Stark shift of 3-nitropyridine at 5 kV/cm

Treat 3-nitropyridine (SMILES O=[N+]([O-])c1cccnc1), with the dihedral O–N–C–C(also bonded to H and N) near 0°, as a rigid rotor with principal axes a, b and c, ignoring nuclear spin and any torsion or inversion (whose tunnelling can average away a component of a real dipole). Its calculated dipole (B3LYP/def2-SVPD) is 3.46 D along the a axis and 2.03 D along the b axis. With no angular momentum about the field, a state is a function of the field's direction n = (x, y, z) in the frame (a, b, c). In GHz, with its rounded rotational constants, a coupling of 0.5034 per D·kV/cm and L = −i n×∇ on the unit sphere,

H = 4.05 L_x² + 1.3 L_y² + 0.984 L_z² − 8.71x − 5.11y.

Bound its lowest eigenvalue E, and how well 5 kV/cm orients the dipole. All claims are about this model, not about experiment.

Bounds, including derived ones and any figure marked "at least", are rounded outwards (lower ones down, upper ones up), and the field term's minimum is rounded down. Gaps and percentages come from the printed bounds.

The field term alone gives E ≥ −10.0984. To use the kinetic energy, take Barta's bound E ≥ min Hψ/ψ with ψ = exp(k·n). The linear part of this local energy is (2.284k_x − 8.71)x + (5.034k_y − 5.11)y, when k_z = 0, and the rest is −4.05(n×k)_x² − 1.3(n×k)_y² − 0.984(n×k)_z². Cancelling the linear part, with k ≈ (3.81, 1.02, 0), proves E ≥ −23.1, worse than before. The better choice k = (1.4, 0.56, 0) has

Hψ/ψ ≈ −5.5124x − 2.291y − 0.3086x² + 1.5429xy − 1.9286y² − 3.8181z².

Add 3.819(x² + y² + z² − 1), which is zero, and complete the squares:

3.51(x + 0.2198y − 0.7851)² + 1.721(y − 0.3137)² + 0.00092z² − 6.1523.

Done in exact fractions, this gives E ≥ −6.153.

From above, k = (1.8, 0.67, 0) has |⟨n⟩| = coth 2|k| − 1/(2|k|) = 0.740594, with |k| = 1.92065, and energy (0.740594/1.92065)(1.142·1.8² + 2.517·0.67² − 8.71·1.8 − 5.11·0.67). Hence E ≤ −5.503.

For a convergent ladder, keep the spherical harmonics up to J, and within the rest replace the field term by its minimum, about −10.0984. That lowers H and leaves only shell J + 1 coupled; higher shells lie above 0.984(J + 2)(J + 3) − 10.0984. At J = 0 the coupled levels solve E = −8.71²/[3(−7.81 − E)] − 5.11²/[3(−5.06 − E)], the rest of shell 1 lies at −4.75, and the bound is the least of all these.

J | lower | Ritz (upper) | gap/|E| | time
0 | −11 | 0 | 199% | 5 ms
1 | −7.4 | −4.5 | 52% | 6 ms
2 | −5.63 | −5.43 | 3.6% | 6 ms
3 | −5.5332 | −5.5272 | 0.11% | 6 ms
4 | −5.53125 | −5.53113 | 0.0022% | 8 ms
5 | −5.5312195 | −5.5312183 | 2.2×10⁻⁵% | 10 ms
6 | −5.5312193 | −5.5312192 | 1.8×10⁻⁶% | 10 ms

So the exponentials miss E by 11% from below and 0.51% from above, and the ladder passes them at J = 2 and J = 3. Second-order perturbation theory, −(8.71²/2.284 + 5.11²/5.034)/3 = −12.80, is too low by at least 7.2. Harmonic libration about the field, with quanta 4.458 and 6.362, gives half their sum less 10.0984, or −4.688, too high by at least 0.84. Taken alone, the dipole along a gives [−4.8457, −4.8456] and the dipole along b gives [−1.4548, −1.4547]; their sum is too low by at least 0.76.

E is concave in the field, and its slope against the relative field is −√(8.71² + 5.11²)⟨cos⟩, for the angle between dipole and field. At 4.95 and 5.05 kV/cm it is at least −5.4574 and −5.60519, against at most −5.53121 midway. So (−5.4574 + 5.53121)/0.01 ≤ √(8.71² + 5.11²)⟨cos⟩ ≤ (−5.53121 + 5.60519)/0.01, and for 3-nitropyridine ⟨cos⟩ lies in [0.7309, 0.7326]. The last Ritz state has ⟨n⟩ = (0.694, 0.263, 0), uncertified, for a dipole along (0.863, 0.506, 0). The next eigenvalue of this H, 2.284 above E without a field, lies in [0.5330959, 0.5330963] by the last row's matrices, which is 6.06431 to 6.06432 above it.

Gaps and ratios use the printed bounds unless stated. Intermediate decimals and uncertified values are each rounded from full precision. The comparisons with E use the table's best bounds, which are tighter than the worked exponentials'.